Energy bounds for the spin-1 XXZ chain with bronze-mean bonds

An infinite chain has spins Sₙ of length 1 (ħ = 1). A bond of type A adds 0.5 (SˣₙSˣₙ₊₁ + SʸₙSʸₙ₊₁) + 0.25 SᶻₙSᶻₙ₊₁ to H, and one of type B adds SˣₙSˣₙ₊₁ + SʸₙSʸₙ₊₁ + 0.5 SᶻₙSᶻₙ₊₁. The letters are those of the infinite word that A → AAAB, B → A generates. Bound the ground-state energy per site, e.

Bounds are rounded outwards (lower ones down, upper ones up). Gaps come from the printed bounds.

The word begins AAABAAABAAABAAAABAAABAAA. The letter counts transform by [[3, 1], [1, 0]], with leading eigenvalue (3 + √13)/2, so A and B have frequencies (1 + √13)/6 and (5 − √13)/6. Counting longer words in the substituted ones gives theirs likewise. Share each term equally among the windows of three spins that hold it. H is the sum of the windows' operators, so e is at least the mean of their lowest levels.

bonds | frequency | operator | lowest level
AA | (−2 + √13)/3 | 0.25 (Sˣ₁Sˣ₂ + Sʸ₁Sʸ₂) + 0.125 Sᶻ₁Sᶻ₂ + 0.25 (Sˣ₂Sˣ₃ + Sʸ₂Sʸ₃) + 0.125 Sᶻ₂Sᶻ₃ | −(1 + √97)/16 ≈ −0.6781
AB | (5 − √13)/6 | 0.25 (Sˣ₁Sˣ₂ + Sʸ₁Sʸ₂) + 0.125 Sᶻ₁Sᶻ₂ + 0.5 (Sˣ₂Sˣ₃ + Sʸ₂Sʸ₃) + 0.25 Sᶻ₂Sᶻ₃ | −1.0343
BA | (5 − √13)/6 | 0.5 (Sˣ₁Sˣ₂ + Sʸ₁Sʸ₂) + 0.25 Sᶻ₁Sᶻ₂ + 0.25 (Sˣ₂Sˣ₃ + Sʸ₂Sʸ₃) + 0.125 Sᶻ₂Sᶻ₃ | −1.0343

So e ≥ −0.8437.

On four spins equal shares give −0.8333. Shares may depend on the word, if they still add up along the chain. These optimized and rounded ones do better:

bonds | frequency | operator | lowest level
AAA | (−3 + √13)/2 | 0.1 (Sˣ₁Sˣ₂ + Sʸ₁Sʸ₂) + 0.1 Sᶻ₁Sᶻ₂ + 0.3 (Sˣ₂Sˣ₃ + Sʸ₂Sʸ₃) + 0.1 Sᶻ₂Sᶻ₃ + 0.1 (Sˣ₃Sˣ₄ + Sʸ₃Sʸ₄) + 0.05 Sᶻ₃Sᶻ₄ | −0.6532
AAB | (5 − √13)/6 | 0.1 (Sˣ₁Sˣ₂ + Sʸ₁Sʸ₂) + 0.1 Sᶻ₁Sᶻ₂ + 0.3 (Sˣ₂Sˣ₃ + Sʸ₂Sʸ₃) + 0.1 Sᶻ₂Sᶻ₃ + 0.2 (Sˣ₃Sˣ₄ + Sʸ₃Sʸ₄) + 0.2 Sᶻ₃Sᶻ₄ | −0.8196
ABA | (5 − √13)/6 | 0.1 (Sˣ₁Sˣ₂ + Sʸ₁Sʸ₂) + 0.1 Sᶻ₁Sᶻ₂ + 0.6 (Sˣ₂Sˣ₃ + Sʸ₂Sʸ₃) + 0.1 Sᶻ₂Sᶻ₃ + 0.1 (Sˣ₃Sˣ₄ + Sʸ₃Sʸ₄) + 0.15 Sᶻ₃Sᶻ₄ | −1.0461
BAA | (5 − √13)/6 | 0.2 (Sˣ₁Sˣ₂ + Sʸ₁Sʸ₂) + 0.2 Sᶻ₁Sᶻ₂ + 0.3 (Sˣ₂Sˣ₃ + Sʸ₂Sʸ₃) + 0.1 (Sˣ₃Sˣ₄ + Sʸ₃Sʸ₄) + 0.05 Sᶻ₃Sᶻ₄ | −0.7778

So e ≥ −0.8122.

On five spins equal shares give −0.8089. These optimized and rounded ones do better:

bonds | frequency | operator | lowest level
AAAA | (−7 + 2√13)/3 | 0.02 (Sˣ₁Sˣ₂ + Sʸ₁Sʸ₂) + 0.04 Sᶻ₁Sᶻ₂ + 0.24 (Sˣ₂Sˣ₃ + Sʸ₂Sʸ₃) + 0.08 Sᶻ₂Sᶻ₃ + 0.22 (Sˣ₃Sˣ₄ + Sʸ₃Sʸ₄) + 0.08 Sᶻ₃Sᶻ₄ + 0.02 (Sˣ₄Sˣ₅ + Sʸ₄Sʸ₅) + 0.05 Sᶻ₄Sᶻ₅ | −0.6396
AAAB | (5 − √13)/6 | 0.02 (Sˣ₁Sˣ₂ + Sʸ₁Sʸ₂) + 0.04 Sᶻ₁Sᶻ₂ + 0.14 (Sˣ₂Sˣ₃ + Sʸ₂Sʸ₃) + 0.02 Sᶻ₂Sᶻ₃ + 0.1 (Sˣ₃Sˣ₄ + Sʸ₃Sʸ₄) + 0.02 Sᶻ₃Sᶻ₄ + 0.06 (Sˣ₄Sˣ₅ + Sʸ₄Sʸ₅) + 0.06 Sᶻ₄Sᶻ₅ | −0.4056
AABA | (5 − √13)/6 | 0.12 (Sˣ₁Sˣ₂ + Sʸ₁Sʸ₂) + 0.1 Sᶻ₁Sᶻ₂ + 0.34 (Sˣ₂Sˣ₃ + Sʸ₂Sʸ₃) + 0.04 Sᶻ₂Sᶻ₃ + 0.44 (Sˣ₃Sˣ₄ + Sʸ₃Sʸ₄) + 0.2 Sᶻ₃Sᶻ₄ + 0.04 (Sˣ₄Sˣ₅ + Sʸ₄Sʸ₅) + 0.13 Sᶻ₄Sᶻ₅ | −1.2043
ABAA | (5 − √13)/6 | 0.04 (Sˣ₁Sˣ₂ + Sʸ₁Sʸ₂) + 0.14 Sᶻ₁Sᶻ₂ + 0.44 (Sˣ₂Sˣ₃ + Sʸ₂Sʸ₃) + 0.18 Sᶻ₂Sᶻ₃ + 0.34 (Sˣ₃Sˣ₄ + Sʸ₃Sʸ₄) + 0.04 Sᶻ₃Sᶻ₄ + 0.12 (Sˣ₄Sˣ₅ + Sʸ₄Sʸ₅) + 0.11 Sᶻ₄Sᶻ₅ | −1.2027
BAAA | (5 − √13)/6 | 0.06 (Sˣ₁Sˣ₂ + Sʸ₁Sʸ₂) + 0.06 Sᶻ₁Sᶻ₂ + 0.1 (Sˣ₂Sˣ₃ + Sʸ₂Sʸ₃) + 0.04 Sᶻ₂Sᶻ₃ + 0.12 (Sˣ₃Sˣ₄ + Sʸ₃Sʸ₄) + 0.02 Sᶻ₃Sᶻ₄ + 0.02 (Sˣ₄Sˣ₅ + Sʸ₄Sʸ₅) + 0.05 Sᶻ₄Sᶻ₅ | −0.3885

So e ≥ −0.7890.

From above, cut the chain into blocks in symmetrized ground states, so that cut bonds average to zero. For example, open blocks have ground energies −0.843 for A, −1.686 for B, −2.006 for AAA, −2.767 for AAB and −2.610 for ABA. Optimized cuts give e ≤ −0.587 for blocks of up to 2 spins, −0.666 for 4, −0.697 for 6, −0.713 for 8 and −0.723 for 10. With up to six, the main blocks are AABAA (32% of the spins), BAAAB (32%) and AAAB (13%). After 6 substitutions A and B become blocks of 1549 and 469 spins that tile the chain with the frequencies of A and B. On them, matrix-product states of bond dimension 16 have energies of at most −1183.98 and −357.45, so the mean energy over the mean length gives e ≤ −0.764.

In the optimized lower bounds below, each window may pass to the next any operator on their common spins, which can beat the shares printed above. A gap is the distance to −0.764, as a fraction of |e| ≈ 0.764.

spins | words | equal shares | gap | optimized | gap | time
3 | 3 | −0.8437 | 10% | −0.827 | 8.2% | 0.3 s
4 | 4 | −0.8333 | 9.1% | −0.810 | 6.0% | 0.6 s
5 | 5 | −0.8089 | 5.9% | −0.787 | 3.0% | 6 s

Hence −0.787 ≤ e ≤ −0.764. The lower bound comes from the optimized windows of five spins in this table, by a separate certificate that is not printed.